A waveguide of width 4 with two bulges

x | 0 | 6 | 9 | 10 | 13 | 15 | 18 | 20 | 26 | 28 | 32
ceiling | 4 | 2 | 4 | 7 | 7 | 7 | 4 | 4 | 4 | 3 | 3
floor | 0 | −1 | 0 | 1 | −1 | −1 | −3 | −2 | −3 | −2 | −1

Two hard walls run straight between these heights, and level beyond them. Bound the eigenvalues λₙ of −∇² below the continuum.

Bounds are rounded outwards (lower ones down, upper ones up), and all levels with the potential V are rounded down. Gaps and percentages come from the printed numbers.

The continuum's edge is π²/16 = 0.6168503. A cross-section of width w costs at least V = π²/w², so the lowest level of −f″ + Vf is a lower bound. Trial states f(x) times the local transverse ground state instead see W = V + (π²(a² + ab + b²)/3 + (a − b)²/4)/w², where a and b are the floor's and ceiling's slopes. So every level of −f″ + Wf is an upper bound (Born–Huang).

x | w | a, b | Ww²
0 to 6 | 4 to 3 | −1/6, −1/3 | 115π²/108 + 1/144 = 10.52
6 to 9 | 3 to 4 | 1/3, 2/3 | 34π²/27 + 1/36 = 12.46
9 to 10 | 4 to 6 | 1, 3 | 16π²/3 + 1 = 53.64
10 to 13 | 6 to 8 | −2/3, 0 | 31π²/27 + 1/9 = 11.44
13 to 15 | 8 | 0, 0 | π² = 9.870
15 to 18 | 8 to 7 | −2/3, −1 | 46π²/27 + 1/36 = 16.84
18 to 20 | 7 to 6 | 1/2, 0 | 13π²/12 + 1/16 = 10.75
20 to 26 | 6 to 7 | −1/6, 0 | 109π²/108 + 1/144 = 9.968
26 to 28 | 7 to 5 | 1/2, −1/2 | 13π²/12 + 1/4 = 10.94
28 to 32 | 5 to 4 | 1/4, 0 | 49π²/48 + 1/64 = 10.09

At the energy edge − κ², the solution that decays on the left starts with f′/f = κ. By Sturm, a level lies lower exactly if f has a node or ends with f′/f < −κ. In unit steps, integrate with each step's least V at κ = 0.64, and with its largest W at κ = 0.57. The integration carries unrounded values.

to x | w there | least V | f′/f | largest W | f′/f
1 | 23/6 | 0.617 | 0.640 | 0.716 | 0.628
2 | 11/3 | 0.672 | 0.671 | 0.782 | 0.682
3 | 7/2 | 0.734 | 0.713 | 0.858 | 0.736
4 | 10/3 | 0.806 | 0.760 | 0.946 | 0.794
5 | 19/6 | 0.888 | 0.812 | 1.049 | 0.856
6 | 3 | 0.984 | 0.869 | 1.168 | 0.923
7 | 10/3 | 0.888 | 0.833 | 1.384 | 1.029
8 | 11/3 | 0.734 | 0.750 | 1.121 | 0.929
9 | 4 | 0.617 | 0.669 | 0.926 | 0.822
10 | 6 | 0.274 | 0.444 | 3.352 | 1.712
11 | 20/3 | 0.222 | 0.318 | 0.318 | 0.644
12 | 22/3 | 0.184 | 0.223 | 0.257 | 0.369
13 | 8 | 0.154 | 0.138 | 0.213 | 0.209
14 | 8 | 0.154 | 0.073 | 0.154 | 0.053
15 | 8 | 0.154 | 0.018 | 0.154 | −0.087
16 | 23/3 | 0.154 | −0.035 | 0.287 | −0.101
17 | 22/3 | 0.168 | −0.078 | 0.313 | −0.089
18 | 7 | 0.184 | −0.111 | 0.344 | −0.042
19 | 13/2 | 0.201 | −0.131 | 0.255 | −0.083
20 | 6 | 0.234 | −0.121 | 0.299 | −0.083
21 | 37/6 | 0.260 | −0.078 | 0.277 | −0.108
22 | 19/3 | 0.246 | −0.044 | 0.262 | −0.155
23 | 13/2 | 0.234 | −0.018 | 0.249 | −0.236
24 | 20/3 | 0.222 | −0.004 | 0.236 | −0.385
25 | 41/6 | 0.211 | 0.001 | 0.224 | −0.750
26 | 7 | 0.201 | −0.005 | 0.213 | −3.623
27 | 6 | 0.201 | −0.011 | 0.304 | node
28 | 5 | 0.274 | 0.055 | 0.438 | –
29 | 19/4 | 0.395 | 0.220 | 0.447 | –
30 | 9/2 | 0.437 | 0.360 | 0.498 | –
31 | 17/4 | 0.487 | 0.464 | 0.559 | –
32 | 4 | 0.546 | 0.543 | 0.631 | –

The first ends above −0.64 with no node, so no level is below 0.2072. The second has a node, so λ₁ ≤ 0.2920. These and finer steps give these levels, where with V only the first is a bound:

step | levels with V | with W
1 | 0.2106, 0.2825, 0.3767, 0.5004, 0.61144 | 0.2831, 0.3324, 0.4683, 0.6053
1/4 | 0.2175, 0.2917, 0.3923, 0.5182 | 0.2730, 0.3203, 0.4494, 0.5883
1/32 | 0.2196, 0.2946, 0.3972, 0.5239 | 0.2702, 0.3172, 0.4443, 0.5833

Cutting off a lead 1.5 widths down with a Robin wall of coefficient κ leaves a tail that costs at least its threshold minus κ². So λₙ is at least the smaller of that and the cut region's n-th level, which finite elements bound by Lehmann–Goerisch. The same functions, with tails that decay at the rate κ, give upper bounds. Binding is the edge minus the upper bound.

n | κ | lower | upper | binding/edge | gap/binding
1 | 0.6026 | 0.253640 | 0.253643 | 58.9% | 0.00083%
2 | 0.5568 | 0.306730 | 0.306732 | 50.3% | 0.00064%
3 | 0.4472 | 0.416764 | 0.416767 | 32.4% | 0.0015%
4 | 0.2502 | 0.554188 | 0.554193 | 10.2% | 0.0080%

Neumann cuts at x = 0 and 32 leave level 5 at or above 0.6608, so exactly four levels lie below the edge. Of the binding energies of the first four, in steps of 1/32, V gives 109%, 104%, 110% and 148%, and W gives 95%, 97%, 86% and 54%.